The order of the low levels of He₂H³⁺ (isosceles triangle with apex angle 30°, R = 1.25 bohr)

Two electrons move in the continuum around fixed nuclei: He(1) and H are each a distance R from He(2), at an angle of 30°, where R = 1.25. In atomic units Ĥ = h₁ + h₂ + 1/r₁₂, with h = −∇²/2 − 2/r_He(1) − 2/r_He(2) − 1/r_H. Energies omit the nuclear repulsion, 2/0.647 + 2/1.25 + 4/1.25 ≈ 7.891. The point group is Cs, with He(1) at (0.55, 0, 0), He(2) at (−0.67, −0.29, 0) and H at (0.24, 0.57, 0). Levels are numbered 1¹A′, 2¹A′, … in each sector. How much of their order can be proved?

Bounds are rounded outwards (lower ones down, upper ones up). Gaps come from the printed numbers.

The states of h below −0.58 are counted by the eigenvalues above 1 of its Birman–Schwinger kernel. Expanding that in 1950 Sturmians, with a bound on the rest, shows that eigenvalue number 31 is at most 0.966, so there are only 30: 20×a′ + 10×a″. Gaussian orbitals |i⟩ approximate those, and 5×a′ + 2×a″ more allow for correlation. Bounds on their residuals prove h ≥ Σ eᵢ|i⟩⟨i| − 0.58(1 − P), where P projects on all 37. These are the main ones used below, with their radius about the centre of charge, their mean inverse distance from each kind of centre (which shows where they sit) and their e:

orbital | √⟨r²⟩ | ⟨1/r_He(1)⟩ | ⟨1/r_He(2)⟩ | ⟨1/r_H⟩ | e
1a′ | 0.802 | 1.90 | 1.19 | 1.49 | −5.280
2a′ | 1.06 | 1.23 | 1.85 | 0.99 | −3.768
3a′ | 1.35 | 0.97 | 0.76 | 1.12 | −2.578
1a″ | 1.47 | 0.83 | 0.75 | 0.80 | −2.361
4a′ | 2.1 | 0.71 | 0.57 | 0.65 | −1.934
6a′ | 2.3 | 0.58 | 0.63 | 0.55 | −1.486

Without repulsion a configuration has its bare energy, the sum of its e. A state with an electron outside P is only known to lie above −5.280 − 0.58 = −5.860, a ceiling on every bound from these orbitals. Bazley's projection restores part of the repulsion: by Cauchy–Schwarz, 1/r₁₂ is at least the operator that is (Q r₁₂ Q)⁻¹ on a set Q of configurations and 0 elsewhere, so that replacement lowers every level. Here Q holds all 1369 products, and the true Ĥ in the same space gives upper bounds (22 s). Each gap is relative to the level's distance below the one-electron ion at −5.273.

level | leading configuration (uncertified) | its bare energy | lower | upper | gap
1¹A′ | (1a′)² 96% | −5.280 − 5.280 = −10.560 | −9.416 | −9.341 | 1.8%
1³A′ | 1a′ 2a′ over 99% | −5.280 − 3.768 = −9.048 | −8.309 | −8.281 | 0.93%
2¹A′ | 1a′ 2a′ 94% | −5.280 − 3.768 = −9.048 | −7.906 | −7.801 | 4.2%
2³A′ | 1a′ 3a′ 98% | −5.280 − 2.578 = −7.858 | −7.153 | −7.125 | 1.5%
3¹A′ | 1a′ 3a′ 93% | −5.280 − 2.578 = −7.858 | −7.012 | −6.946 | 3.9%
1³A″ | 1a′ 1a″ 97% | −5.280 − 2.361 = −7.641 | −6.974 | −6.951 | 1.4%
1¹A″ | 1a′ 1a″ 94% | −5.280 − 2.361 = −7.641 | −6.880 | −6.831 | 3.1%
3³A′ | 1a′ 4a′ 96% | −5.280 − 1.934 = −7.214 | −6.687 | −6.671 | 1.1%
4¹A′ | 1a′ 4a′ 87% | −5.280 − 1.934 = −7.214 | −6.625 | −6.594 | 2.3%
5¹A′ | (2a′)² 74% | −3.768 − 3.768 = −7.536 | −6.574 | −6.493 | 6.6%
4³A′ | 1a′ 6a′ 51% | −5.280 − 1.486 = −6.766 | −6.333 | −6.313 | 1.9%

The same calculation puts every other level at −6.302 or above, so exactly 6·1 + 5·3 = 21 states lie lower, counting each level's spin and spatial degeneracy. The proved order is 1¹A′ < 1³A′ < 2¹A′ < 2³A′ < {3¹A′, 1³A″} < 1¹A″ < 3³A′ < 4¹A′ < 5¹A′ < 4³A′, with overlapping enclosures in braces. Repulsion puts 4¹A′ below 5¹A′, although 1a′ 4a′ starts 0.322 above (2a′)².

Separate Temple–Lehmann bounds with correlated Gaussians narrow 1¹A′ to [−9.3471075, −9.3470457], 1³A′ to [−8.2833269, −8.2832298] and 1³A″ to [−6.954427, −6.953935].

Where one configuration makes up at least half of both a triplet and a singlet of the same symmetry, the best of these enclosures test Hund's rule. The means are those of the pure configuration in each spin:

configuration | levels | ⟨r₁₂⟩ | ⟨1/r₁₂⟩ | singlet − triplet | lower level
1a′ 2a′ | 1³A′, 2¹A′ | 1.48, 1.03 | 0.768, 1.33 | [0.3772298, 0.4823269] | triplet
1a′ 3a′ | 2³A′, 3¹A′ | 1.55, 1.31 | 0.755, 1.01 | [0.113, 0.207] | triplet
1a′ 1a″ | 1³A″, 1¹A″ | 1.64, 1.45 | 0.715, 0.891 | [0.073935, 0.123427] | triplet
1a′ 4a′ | 3³A′, 4¹A′ | 2.06, 2.01 | 0.566, 0.688 | [0.046, 0.093] | triplet